3-state Potts model on the double hcp lattice, with J₁, J₁′, J₁″, J₂ and J₃

The infinite double hcp lattice has sites (0,0,0), (0,0,2) of type A and (0,1,−1), (1,0,1) of type B, repeated with periods (1,1,0), (−1,2,0) and (0,0,4), with metric R² = x² + xy + y² + 2z². Each site has one of 3 colours s, and H = Σ J δ(sᵢ, sⱼ), counting each pair once, with couplings labelled by symmetry class.

class | R² | example | pairs per site
1 | 3 | (0,0,0) to (1,0,1), A–B | 3
1′ | 3 | (0,0,0) to (1,1,0), A–A | 3/2
1″ | 3 | (1,0,1) to (0,2,1), B–B | 3/2
2 | 6 | (0,0,0) to (0,2,1), A–B | 3
3 | 8 | (0,0,0) to (0,0,2), A–A | 1/2

Bound the ground-state energy per site, E₀, for (J₁, J₁′, J₁″, J₂, J₃) = (3, 2, 2, −1, 1), (20, 20, 20, 6, 7) and (10, 3, 7, 9, 10).

With spatial averages P = ⟨δ(sᵢ, sⱼ)⟩, the energy per site is E = 3J₁P₁ + (3/2)J₁′P₁′ + (3/2)J₁″P₁″ + 3J₂P₂ + (1/2)J₃P₃. An inequality that holds in every state of a small cluster can be averaged over all the cluster's symmetry images. That makes it a linear constraint on these moments in any configuration, periodic or not. Below, a, b, c, … are the values on a cluster's sites, in order, and brackets give the classes of their pairs. Each step adds a constraint that the last optimum violates, and minimizes E again. The steps were picked from a wider search, with the final certificate known.

For (3, 2, 2, −1, 1), E = 9P₁ + 3P₁′ + 3P₁″ − 3P₂ + (1/2)P₃. Term by term, E ≥ −3 at the moments (P₁, P₁′, P₁″, P₂, P₃) = (0, 0, 0, 1, 0).
On the triangle a (0,0,0), b (0,2,1), c (0,0,2) [ab, bc in class 2; ac in 3], weights 1, −1, 1 give ⟨Σ N²⟩ = 3 − 4P₂ + 2P₃ ≥ 1, or L₁ = 1 − 2P₂ + P₃ ≥ 0. Here N is the total weight of the sites of one colour, and 3 integers with a given sum have the least Σ N² when as equal as possible. It was −1 at the last optimum; now linear programming gives E ≥ −5/2 at (0, 0, 0, 1, 1).
On the regular tetrahedron a (0,0,0), b (0,−1,1), c (1,0,1), d (−1,1,1) [ab, ac, ad in 1; bc, bd, cd in 1″], unit weights give ⟨Σ N²⟩ = 4 + 6P₁ + 6P₁″ ≥ 4+1+1, or L₂ = −1 + 3P₁ + 3P₁″ ≥ 0. It was −1; now E ≥ −3/2 at (0, 0, 1/3, 1, 1).
On (0,0,0), (1,0,1), (0,2,1) [ab in 1; bc in 1″; ac in 2], weights 1, 1, −1 give ⟨Σ N²⟩ = 3 + 2P₁ − 2P₁″ − 2P₂ ≥ 1, or L₃ = 1 + P₁ − P₁″ − P₂ ≥ 0. It was −1/3; now E ≥ −5/6 at (0, 0, 1/3, 2/3, 1/3).
On the regular tetrahedron a (2,−1,0), b (0,0,0), c (1,1,0), d (1,0,1) [ad, bd, cd in 1; ab, ac, bc in 1′], unit weights give ⟨Σ N²⟩ = 4 + 6P₁ + 6P₁′ ≥ 4+1+1, or L₄ = −1 + 3P₁ + 3P₁′ ≥ 0. It was −1; now E ≥ 0 at (1/6, 1/6, 1/6, 1, 1).
The certificate is E = (1/2)L₁ + (3/2)L₂ + (3/2)L₃ + L₄ + (1/2)(1 − P₂), in which no term is negative. From above, a search of periodic cells suggests colour 1 at (0,0,0), (0,2,1), (0,0,2), (2,0,3); colour 2 at (0,3,0), (2,1,1), (0,3,2), (0,1,3); otherwise colour 3, with periods (2,2,0), (−2,4,0), (0,0,4) (16-site cell). Per cell 8 of 48, 4 of 24, 4 of 24, 48 of 48 and 8 of 8 pairs are alike, which matches the optimum, so E₀ = 0.
Relative to the ordering energy (a uniformly random configuration’s energy minus this one’s), 25/6, the gap went 72%, 60%, 36%, 20%, 0, and dropping one constraint reopens it to 12% (L₁), 36% (L₂), 12% (L₃) or 20% (L₄). For general couplings the multipliers are J₃/2 on L₁, (2J₁ − J₁′ + J₁″)/4 on L₂, (6J₁ − 3J₁′ − 3J₁″)/4 on L₃, J₁′/2 on L₄ and (3J₁′ + 3J₁″ − 6J₁ − 12J₂ − 4J₃)/4 on (1 − P₂). Varying J₃ alone, the proof holds for 0 ≤ J₃ ≤ 3/2.

For (20, 20, 20, 6, 7), E = 60P₁ + 30P₁′ + 30P₁″ + 18P₂ + (7/2)P₃. With L₁ to L₄, E ≥ 20 at (0, 1/3, 1/3, 0, 0).
On the square a (0,0,0), b (1,1,0), c (−1,1,1), d (0,2,1) [ac, bd in 1; ab in 1′; cd in 1″; ad, bc in 2], unit weights give ⟨Σ N²⟩ = 4 + 4P₁ + 2P₁′ + 2P₁″ + 4P₂ ≥ 4+1+1, or L₅ = −1 + 2P₁ + P₁′ + P₁″ + 2P₂ ≥ 0. It was −1/3; now E ≥ 23 at (0, 1/3, 1/3, 1/6, 0).
On the tetrahedron a (0,0,0), b (1,0,1), c (0,2,1), d (0,0,2) [ab, bd in 1; bc in 1″; ac, cd in 2; ad in 3], unit weights give ⟨Σ N²⟩ = 4 + 4P₁ + 2P₁″ + 4P₂ + 2P₃ ≥ 4+1+1, or L₆ = −1 + 2P₁ + P₁″ + 2P₂ + P₃ ≥ 0. It was −1/3, but (1/3, 0, 0, 1/6, 0) still reaches 23.
On the tetrahedron a (0,0,0), b (1,1,0), c (−1,2,0), d (1,0,1) [ad, bd in 1; ab, ac, bc in 1′; cd in 2], unit weights give ⟨Σ N²⟩ = 4 + 4P₁ + 6P₁′ + 2P₂ ≥ 4+1+1, or L₇ = −1 + 2P₁ + 3P₁′ + P₂ ≥ 0. It was −1/6; now E ≥ 283/12 at (1/6, 1/6, 1/6, 1/6, 1/6).
On a (0,0,0), b (1,1,0), c (−1,2,0), d (1,0,1), e (0,2,1) [ad, bd, be, ce in 1; ab, ac, bc in 1′; de in 1″; ae, cd in 2], unit weights give ⟨Σ N²⟩ = 5 + 8P₁ + 6P₁′ + 2P₁″ + 4P₂ ≥ 4+4+1, or L₈ = −2 + 4P₁ + 3P₁′ + P₁″ + 2P₂ ≥ 0. It was −1/3; now E ≥ 26 at (0, 1/3, 1/3, 1/3, 0).
The certificate is E − 26 = 7L₂ + L₄ + 9L₈ + (7/2)P₃. Take colour 1 where 4x + 3z ≡ 0, 1, 10, 11 mod 12; colour 2 for 6, 7, 8, 9; otherwise colour 3 (12-site cell). Per cell 12 of 36, 0 of 18, 0 of 18, 12 of 36 and 0 of 6 pairs are alike, and the moments are (1/3, 0, 0, 1/3, 0), so E₀ = 26.
Relative to the ordering energy, 283/6 − 26 = 127/6, the gap went 28%, 14%, 14%, 11%, 0, and dropping one constraint reopens it to 33% (L₂), 1.6% (L₄) or 11% (L₈). The simpler choice of colour 1 where 2x + 2y + z ≡ 0 mod 4; colour 2 for 2; otherwise colour 3 (8-site cell) has moments (0, 1/3, 1, 0, 0), so the certificate's nonzero term is L₂ = 2, and it lies 7·2 = 14 above the lower bound.

For (10, 3, 7, 9, 10), E = 30P₁ + (9/2)P₁′ + (21/2)P₁″ + 27P₂ + 5P₃. With L₁ to L₈, E ≥ 59/6 at (0, 2/3, 1/3, 0, 2/3).
On a (0,0,0), b (1,1,0), c (1,0,1), d (−1,1,1), e (0,2,1) [ac, ad, bc, be in 1; ab in 1′; cd, ce, de in 1″; ae, bd in 2], unit weights give ⟨Σ N²⟩ = 5 + 8P₁ + 2P₁′ + 6P₁″ + 4P₂ ≥ 4+4+1, or L₉ = −2 + 4P₁ + P₁′ + 3P₁″ + 2P₂ ≥ 0. It was −1/3; now E ≥ 10 at (0, 1/2, 1/2, 0, 1/2).
On a (0,0,0), b (1,1,0), c (−1,2,0), d (1,0,1), e (0,2,1), with [ab] for δ(a, b), add these lines, whose means follow the arrows:
  2([ad] + [bd] + [be] + [ce]) → 8P₁
  [ab] + [ac] + [bc] → 3P₁′
  2[de] → 2P₁″
  2([ae] + [cd]) → 4P₂
Over 3⁵ states the least sum is 3, so L₁₀ = −3 + 8P₁ + 3P₁′ + 2P₁″ + 4P₂ ≥ 0. It was −1/2; now E ≥ 74/7 at (0, 5/7, 3/7, 0, 4/7).
On the triangular bipyramid a (0,0,0), b (0,−1,1), c (1,0,1), d (−1,1,1), e (0,0,2) [ab, ac, ad, be, ce, de in 1; bc, bd, cd in 1″; ae in 3], unit weights give ⟨Σ N²⟩ = 5 + 12P₁ + 6P₁″ + 2P₃ ≥ 4+4+1, or L₁₁ = −2 + 6P₁ + 3P₁″ + P₃ ≥ 0. It was −1/7; now E ≥ 43/4 at (0, 2/3, 1/2, 0, 1/2).
On a (0,0,0), b (1,0,1), c (−1,1,1), d (0,2,1), e (0,0,2), add:
  2([ab] + [ac] + [be] + [ce]) → 8P₁
  [bc] + [bd] + [cd] → 3P₁″
  2([ad] + [de]) → 4P₂
  2[ae] → 2P₃
Over 3⁵ states the least sum is 3, so L₁₂ = −3 + 8P₁ + 3P₁″ + 4P₂ + 2P₃ ≥ 0. It was −1/2; now E ≥ 35/3 at (1/6, 1/3, 1/3, 0, 1/3).
On a (0,0,0), b (0,−1,1), c (−2,0,1), d (1,0,1), e (−1,1,1), f (0,2,1), g (0,0,2), add:
  5([ae] + [eg]) + 3([ab] + [ad] + [bg] + [dg]) → 22P₁
  2([bc] + [ce] + [df] + [ef]) + [bd] + [be] + [de] → 11P₁″
  4([ac] + [af] + [cg] + [fg]) → 16P₂
  7[ag] → 7P₃
Over 3⁷ states the least sum is 10, so L₁₃ = −10 + 22P₁ + 11P₁″ + 16P₂ + 7P₃ ≥ 0. It was −1/3; now E ≥ 47/4 at (1/8, 1/3, 1/2, 0, 1/4).
The certificate is E − 47/4 = (1/8)L₈ + (11/8)L₁₀ + (13/8)L₁₂ + (1/4)L₁₃ + (43/4)P₂. Take colour 1 where 2x + 2y + z ≡ 0 mod 4; colour 2 for 2; otherwise colour 3 (8-site cell). Per cell 0 of 24, 4 of 12, 12 of 12, 0 of 24 and 0 of 4 pairs are alike, and the moments are (0, 1/3, 1, 0, 0), so 47/4 ≤ E₀ ≤ 12. The gap, (1/4)·1 = 1/4, comes from L₁₃ = 1. The search did not close it.
Relative to the ordering energy, 77/3 − 12 = 41/3, the gap went 16%, 15%, 10%, 9.1%, 2.4%, 1.8%, and dropping one constraint widens it to 5.5% (L₁₀), 4.6% (L₁₂) or 2.4% (L₁₃). Dropping just L₈ costs nothing. The simpler choice of colour 1 where z ≡ 2 mod 4; colour 2 for 0; otherwise colour 3 (4-site cell) has moments (0, 1, 1, 0, 0), so the certificate's nonzero terms are L₈ = 2, L₁₀ = 2 and L₁₃ = 1, and it lies (1/8)·2 + (11/8)·2 + (1/4)·1 = 13/4 above the lower bound.

The searches whose results were kept took 0.8 s.